The saturation field of the spin-1 Heisenberg sawtooth chain

Each cell n ∈ ℤ has spins aₙ and bₙ of length 1 (ħ = 1), and

H = H₀ − h Sᶻ_total, with H₀ = Σₙ [aₙ·bₙ + bₙ·aₙ₊₁ + aₙ·aₙ₊₁].

Bracket h_sat, the least h at which the polarized state is a ground state.

Upper bounds are rounded up, after adding a tiny safety margin.

The polarized state has ⟨H₀⟩ = 3 per cell. A magnon (one spin lowered by a step) of momentum k costs an eigenvalue of h + T, where the Hermitian matrix T has

T_aa = −4 + 2 cos k, T_bb = −2, T_ab = 1 + e^(−ik).

With u = cos k, det(h + T) = h² + 2uh − 6h − 6u + 6. This is h(h − 4) at k = 0 and (h − 6)(h − 2) at k = π. Over all k, the largest root in h occurs at k = π. Below it a magnon lowers the energy, so h_sat ≥ h₁ = 6, where det(h + T) = 6(u + 1).

For each spin let ν = s − Sᶻ and β = S⁺/√(2s). Then, summing the quadratic form over sites, H = const + β†(h + T)β + V, with

V = Σₙ [ν(aₙ)ν(bₙ) + ν(bₙ)ν(aₙ₊₁) + ν(aₙ)ν(aₙ₊₁) + (h − 4) ν(aₙ)(ν(aₙ) − 1)/2 + (h − 2) ν(bₙ)(ν(bₙ) − 1)/2].

At h = 6, with |A|² = A†A, β†(h + T)β = Σₙ [(1/8) |a⁺ₙ + 4b⁺ₙ + a⁺ₙ₊₁|² + (3/8) |a⁺ₙ + a⁺ₙ₊₁|²]. Every part is nonnegative at h₁, so h_sat = h₁ exactly.

For comparison, H is the sum of the translates of

K = a₁·b₁ + b₁·a₂ + a₁·a₂ − h[(1/2) (aᶻ₁ + aᶻ₂) + bᶻ₁],

whose polarized state lies below all its states with 1, 2, 3 and 4 magnons beyond h ≈ 6.00000, 5.000, 3.565 and 2.315 respectively (no larger number needs more than the highest of these), so h_sat ≤ 6.00001.

With coupling g on aₙ·aₙ₊₁, the cluster b₁…b₃ confirms each h₁ as h_sat to 0.00001:

g | h₁ | reached at
−1 | 4 | k = 0
0.25 | 4 | k = 0
0.5 | 4 | every k
1.5 | 8 | k = π
2 | 10 | k = π
3 | 14 | k = π